Relaxation rate of a birth–death process with stimulated and spontaneous emission

A count n = 0, 1, 2, … rises by one at rate b(n) = 0.25n(n − 1) + 4(n + 1) (pairwise autocatalysis + stimulated and spontaneous emission) and falls by one at rate d(n) = n(n − 1) + 4 min(n, 1) (pairwise competition + service). Bound the generator's gap Δ, with no cut-off on n.

Bounds are rounded outwards (lower ones down, upper ones up), and the constant B in Hardy's inequality is rounded up. Percentages come from the printed bounds.

For any observable f, the differences f(n+1) − f(n) decay under a tridiagonal matrix whose row n is −d(n), a(n) = b(n) + d(n+1), −b(n+1). Constants drop out, so its lowest level is Δ. A positive trial vector with successive ratios v(n) gives Chen's Barta-type bound Δ ≥ inf κ(n), κ = a(n) − d(n)/v(n−1) − b(n+1)v(n).
With v = 1, κ = 1.5n − 4 for n ≥ 1, and runs 0, −2.5, −1, 0.5, 2, 3.5, …. Its least value is at n = 1, and gives no bound.

From π(n+1)/π(n) = b(n)/d(n+1), the equilibrium π runs 0.0752, 0.0752, 0.1002, 0.1253, 0.1370, 0.1313, 0.1120, 0.0864, 0.0612, 0.0403, 0.0249, 0.0145, 0.0080, 0.0043, 0.0022, …, with median 4. Hardy's inequality gives Δ ≥ 1/(4B), where B is the largest product of a tail's probability and the resistance Σ1/(πb) between it and the median. From the unrounded π, the largest on each side are 0.0752 × 6.24 for n ≤ 0 and 0.356 × 0.580 for n ≥ 6. So Δ ≥ 1/(4 × 0.47) ≥ 0.531.

To force κ ≥ x, take p(n) = b(n+1)v(n) from the pivots p(n) = a(n) − x − b(n)d(n)/p(n−1):
n | b | d | a | p at x = 1.81, rounded down | at 1.82, up
0 | 4 | 0 | 8 | 6.19 | 6.18
1 | 8 | 4 | 14 | 7.02 | 7.003
2 | 12.5 | 6 | 22.5 | 10 | 9.971
3 | 17.5 | 10 | 33.5 | 14.19 | 14.13
4 | 23 | 16 | 47 | 19.25 | 19.14
5 | 29 | 24 | 63 | 25.03 | 24.82
6 | 35.5 | 34 | 81.5 | 31.46 | 31.05
7 | 42.5 | 46 | 102.5 | 38.54 | 37.72
8 | 50 | 60 | 126 | 46.34 | 44.65
9 | 58 | 76 | 152 | 55.06 | 51.46
10 | 66.5 | 94 | 180.5 | 65.15 | 57.21
11 | 75.5 | 114 | 211.5 | 77.57 | 59.24
12 | 85 | 136 | 245 | 94.16 | 48.05
13 | 95 | 160 | 281 | 117.7 | −37.15
14 | 105.5 | 186 | 319.5 | – | –
As p(13) ≥ b(14), continue with v = 1. Then κ(14 + j) − 1.81 ≥ 1.5j + 15.19 ≥ 0, so Δ ≥ 1.81. The pivot −37.15 shows that a finite block has a level at or below 1.82, so Δ ≤ 1.82.

The same two tests, with x optimized:
pivots kept | tail v | Δ ≥ | Δ ≤ | width over the best upper bound | seconds
3 | 1 | none | 3.30 | – | 0.03
6 | 1 | 0.994 | 2.15 | 64% | 0.03
9 | 1 | 1.731 | 1.892 | 8.9% | 0.03
12 | 1 | 1.8078 | 1.829 | 1.2% | 0.03
15 | 1 | 1.81449 | 1.8167 | 0.12% | 0.03
18 | 1 | 1.81501 | 1.81522 | 0.012% | 0.03
21 | 1 | 1.81505 | 1.81507 | 0.0011% | 0.03

So 1.81505 ≤ Δ ≤ 1.81507, a width of 0.0011% of the upper bound. Hardy reaches 29% of that bound. The test function n has ⟨b⟩/Var n ≈ 28.7/8.35, about 1.89 times that bound (uncertified).